Bose–Hubbard model on the stacked honeycomb lattice at fixed chemical potential: moment bootstrap

Each site of the infinite stacked honeycomb lattice (honeycomb layers directly above one another) holds any number of bosons, n = b†b. A site has 3 in-plane bonds and 2 interlayer bonds.
H = −Σ_in-plane (b_i†b_j + h.c.) − 2 Σ_interlayer (b_i†b_j + h.c.) + 20 Σ n_i(n_i − 1) − 28 Σ n_i.
Bound e, the lowest energy per site over all particle numbers.

Bounds and proved ranges are rounded outwards (lower ends down, upper ends up). Gaps come from the rounded bounds.

For a first lower bound, dropping (b_i − b_j)†(b_i − b_j) ≥ 0 from every bond leaves 20n(n − 1) − 35n on each site. For n = 0, 1, 2, … this convex function starts 0, −35, −30, 15, so e ≥ −35.

Trial states give the upper bounds −28.54 from a mean-field product with ⟨n⟩ = 1.16 and |⟨b⟩| = 0.68; −28.70 from a product of clusters of 4 sites.

The bootstrap works with the moments of a large periodic lattice's ground state, which stays a ground state when averaged over the space group, complex conjugation and the global phase. Let 1 be a neighbour of site 0 across an in-plane bond and 2 be a neighbour across an interlayer bond, and average over the choices. Then
e = −28⟨n⟩ + 20⟨b†²b²⟩ − 3⟨b₀†b₁⟩ − 4⟨b₀†b₂⟩.
Minimizing this under constraints that the ground state obeys gives a lower bound. For any operators O, the matrix ⟨O†O′⟩ is positive (positivity), and ⟨[H, O]⟩ = 0 (stationarity). As no O can lower the energy, the matrix G(O, O′) = ½⟨O†[H, O′] + O′†[H, O]⟩ is positive too (stability). For example,
G(b, b) = 28⟨n⟩ − 40⟨b†²b²⟩ + 3⟨b₀†b₁⟩ + 4⟨b₀†b₂⟩
G(b†, b†) = −28 + 52⟨n⟩ + 40⟨b†²b²⟩ − 3⟨b₀†b₁⟩ − 4⟨b₀†b₂⟩
G(n, n) = 3⟨b₀†b₁⟩ + 4⟨b₀†b₂⟩
G(b², b²) = 16⟨b†²b²⟩ − 80⟨b†³b³⟩ + 6⟨b₀†²b₀b₁⟩ + 8⟨b₀†²b₀b₂⟩
G(b†b², b†b²) = −12⟨b†²b²⟩ − 92⟨b†³b³⟩ − 40⟨b†⁴b⁴⟩ + 6⟨b₀†²b₀b₁⟩ + 8⟨b₀†²b₀b₂⟩ + 3⟨b₀†³b₀²b₁⟩ + 4⟨b₀†³b₀²b₂⟩
G(b†², b†²) = −32 + 416⟨n⟩ + 464⟨b†²b²⟩ + 80⟨b†³b³⟩ − 12⟨b₀†b₁⟩ − 16⟨b₀†b₂⟩ − 6⟨b₀†²b₀b₁⟩ − 8⟨b₀†²b₀b₂⟩
G(b, b†b²) = −12⟨b†²b²⟩ − 40⟨b†³b³⟩ + 3⟨b₀†²b₀b₁⟩ + 4⟨b₀†²b₀b₂⟩

The first rung is positivity for the operators 1, b₀², b₀³, and b, b† and n on site 0 and its 5 neighbours. Later rungs add stationarity and stability, which grow with the moments in use, and these groups of operators with their adjoints (not counting any that the first rung has):
hops (10 operators): b_i†b_j, n_j on bonds at site 0
far (28 operators): b within two steps
cubics (52 operators): b_i, n_i b_i, n_i b_j, b_i†b_j² on the hops' bonds
pairs (21 operators): b_i², b_i b_j there
quartics (31 operators): b_i†²b_i², b_i†²b_i b_j, n_i n_j there
integers: ⟨O†(n₀ − m)(n₀ − m − 1)O′⟩ is positive, for m = 0…3 and O of degree 2 or less
Each dual certificate is checked in interval arithmetic. Its residual is controlled by a priori bounds ⟨b†ᵏbᵏ⟩ ≤ 1.9, 1.7, 0.75, 0.31, … for k = 1, 2, …, which follow from G(bᵏ, bᵏ) ≥ 0.

Each row keeps the earlier constraints. Where there was a choice, the first column shows the gap that each candidate would leave, and the best was taken. Gaps to −28.70 are relative to the size of the best trial state's hopping energy, which is 3.32.
gap if added | added | moments | largest matrix | e ≥ | gap | seconds (other candidates excluded)
– | first rung | 13 | 7 | −37.82 | 275% | 0.03
– | stationarity and stability | 23 | 7 | −37.82 | 275% | 0.03
hops 67%, far 275%, cubics 93%, pairs 275%, quartics 134%, integers 190% | hops | 105 | 17 | −30.92 | 67% | 0.08
far 67%, cubics 61%, pairs 66%, quartics 23%, integers 67%* | quartics | 243 | 48 | −29.48 | 23% | 0.2
far 23%, cubics 22%, pairs 23%, integers 22% | cubics | 631 | 48 | −29.42 | 22% | 2
far 20%, pairs 22%, integers 20% | far | 869 | 48 | −29.35 | 20% | 4
pairs 20%, integers 18% | integers | 869 | 48 | −29.31 | 18% | 3
– | pairs | 869 | 48 | −29.31 | 18% | 5
The last rung has 88 stationarity equations. Its gap is 58% without stability, 41%* without quartics, 27% without hops, 22% without cubics, 20% without far, 20% without integers, 19% without stationarity and still 18% without pairs. An asterisk means that the solver stalled short of the optimum, and the entry is the best that was certified with those constraints or some of them.

Some optimal moments of the first and last rungs follow. They are uncertified, and quantities at an optimum use their unrounded values. Extremizing a moment on the last rung, with the energy held below the best trial state's, proves a range for it. A dash marks a first-rung moment that isn't in e, or a range that wasn't calculated.
moment | first rung | last rung | proved range
⟨n⟩ | 1.37 | 1.17 | 1.00 to 1.29
⟨b†²b²⟩ | 0.52 | 0.39 | 0.04 to 0.64
⟨b₀†b₁⟩ | 1.37 | 0.58 | 0.12 to 0.80
⟨b₀†b₂⟩ | 1.375 | 0.629 | –
⟨n₀n₁⟩ | – | 1.352 | –
⟨b†³b³⟩ | – | 0.011 | –
At the last optimum, G(b, b†b²)² ≤ G(b, b) G(b†b², b†b²) reads 1.59² ≤ 21.4 × 1.53. The bounds leave open whether the density is exactly 1. In all, −29.31 ≤ e ≤ −28.70. Fitted to the last rung's moments, the operator A ≈ b₀ + 4.06n₀b₀ − 0.33 Σ_in-plane b_j − 0.68 Σ_interlayer b_j + 0.15n₀ Σ_in-plane b_j + 0.16n₀ Σ_interlayer b_j − 0.36 Σ_in-plane n_j b_j − 1.15 Σ_interlayer n_j b_j has ⟨A†A⟩ = 0.0065 before rounding, against 1.2 for its first term alone, so its square is a nearly tight constraint.

With stationarity, stability, hops, quartics and cubics added, at other chemical potentials:
coefficient of Σ n | e ≥ | trial state's e | ⟨n⟩
−8 | −9.16 | −8.52 | 0.77 to 1.02
−18 | −18.91 | −18.52 | 0.93 to 1.07
−38 | −43.16 | −41.97 | 1.28 to 1.79
−48 | −60.54 | −58.75 | 1.57 to 2.05